Barta's bound for the XXZ model on a 12-site fragment of the face-centred cubic lattice

For 12 spins 1/2, H = Σ (−SᵢˣSⱼˣ − SᵢʸSⱼʸ + 2 SᵢᶻSⱼᶻ) over 23 bonds: 1–2, 1–3, 1–4, 1–5, 1–6, 2–4, 2–6, 3–5, 3–6, 4–6, 5–6, 6–7, 7–8, 7–9, 7–10, 7–11, 7–12, 8–10, 8–12, 9–11, 9–12, 10–12, 11–12. Bound the lowest energy E with total Sᶻ = 0, and the step from E to the lowest energy with Sᶻ = 1.

Bounds are rounded outwards (lower ones down, upper ones up) unless marked “about”, and the stars' minima are rounded down. Errors and the step's range come from the printed bounds.

Every exchange element is −1/2, though the graph has odd loops, so E ≥ min Hψ/ψ for any ψ > 0 on the 924 configurations with 6 spins down. If a counts antiparallel bonds, ψ = 1 has Hψ/ψ = 11.5 − 1.5a. As a is at most 17 and averages 23×2×6×6/(12×11) = 138/11, −14 ≤ E ≤ −7.318.

Take ψ = tᵃ with t = 1.25. Exchanging an antiparallel bond's spins adds −½t^(the change in a) to the diagonal energy. The worst configuration at each a:
a | configurations | down spins of the worst | Hψ/ψ
17 | 2 | {1,6,8,9,10,11} | −5.5 − ½(8t⁻² + 8t⁻³ + t⁻⁶) ≥ −10.240
15 | 144 | {1,2,3,7,8,9} | −3.5 − ½(8 + 6t⁻¹ + t⁻²) ≥ −10.220
14 | 160 | {2,3,6,7,8,9} | −2.5 − ½(6t + 8) ≥ −10.250
13 | 224 | {1,2,4,7,8,9} | −1.5 − ½(2t² + 2t + 4 + 4t⁻¹ + t⁻²) ≥ −8.233
12 | 200 | {2,4,6,7,8,9} | −0.5 − ½(2t³ + 2t² + 4t + 4) ≥ −8.516
11 | 76 | {1,2,4,7,8,10} | 0.5 − ½(4t² + 4t + 2t⁻¹ + t⁻²) ≥ −6.245
10 | 44 | {2,4,6,7,8,10} | 1.5 − ½(4t³ + 4t² + 2t) ≥ −6.782
9 | 24 | {1,2,4,6,8,10} | 2.5 − ½(5t² + 4t) ≥ −3.907
8 | 16 | {1,2,3,4,6,7} | 3.5 − ½(t³ + t² + t + 1 + 4t⁻¹) ≥ −0.983
7 | 32 | {1,2,3,4,6,8} | 4.5 − ½(t⁶ + 2t² + 2t + 2) ≥ −1.220
1 | 2 | {1…6} | 10.5 − ½(t¹⁰) ≥ 5.843
So E ≥ −10.250. Raising t worsens the row a = 14, and lowering it a = 17. Numerically, those values of a hold 37% and 0.020% of the true state's weight.

For comparison, a star of d bonds with Sᶻ = m has its lowest level at −Δ/4 − ½√((d+1)²/4 + (Δ² − 1)m²) if |m| ≤ (d − 1)/2, where Δ = 2 is the zz coupling. Its polarized states, at Δd/4, lie higher. H is half the sum of the stars of 3, 5 and 6 bonds around every site, with the minima −0.5 − ½√(2² + 3×1²), −0.5 − ½√(3² + 3×2²) and −0.5 − ½√(3.5² + 3×2.5²), so E ≥ ½(−8×1.823 − 2×2.792 − 2×3.284) = −13.368.

The eigenvector certifies −9.54978 ≤ E ≤ −9.54977. Barta's and Rayleigh's bounds, each optimized, with parameters counted after symmetry and errors relative to that upper end:
  tᵃ (1 parameter): −10.248 (7.3%) and −9.119 (4.5%)
  a factor per bond (5 parameters): −9.680 (1.4%) and −9.320 (2.4%)
  + pairs at distance 2 (7 parameters): −9.679 (1.4%) and −9.5487 (0.011%)
  + all pairs (8 parameters): −9.679 (1.4%) and −9.5487 (0.011%)
Rayleigh's best t is about 1.542, and at its unrounded value Barta's bound is about −27.4.

With 5 spins down, such functions give [−9.157, −8.822]. So by them alone the step lies between −9.157 + 9.5487 = 0.3917 and −8.822 + 9.679 = 0.857. That sector's eigenvector certifies [−8.83499, −8.83498], and the two eigenvectors narrow the difference to [0.71478, 0.7148].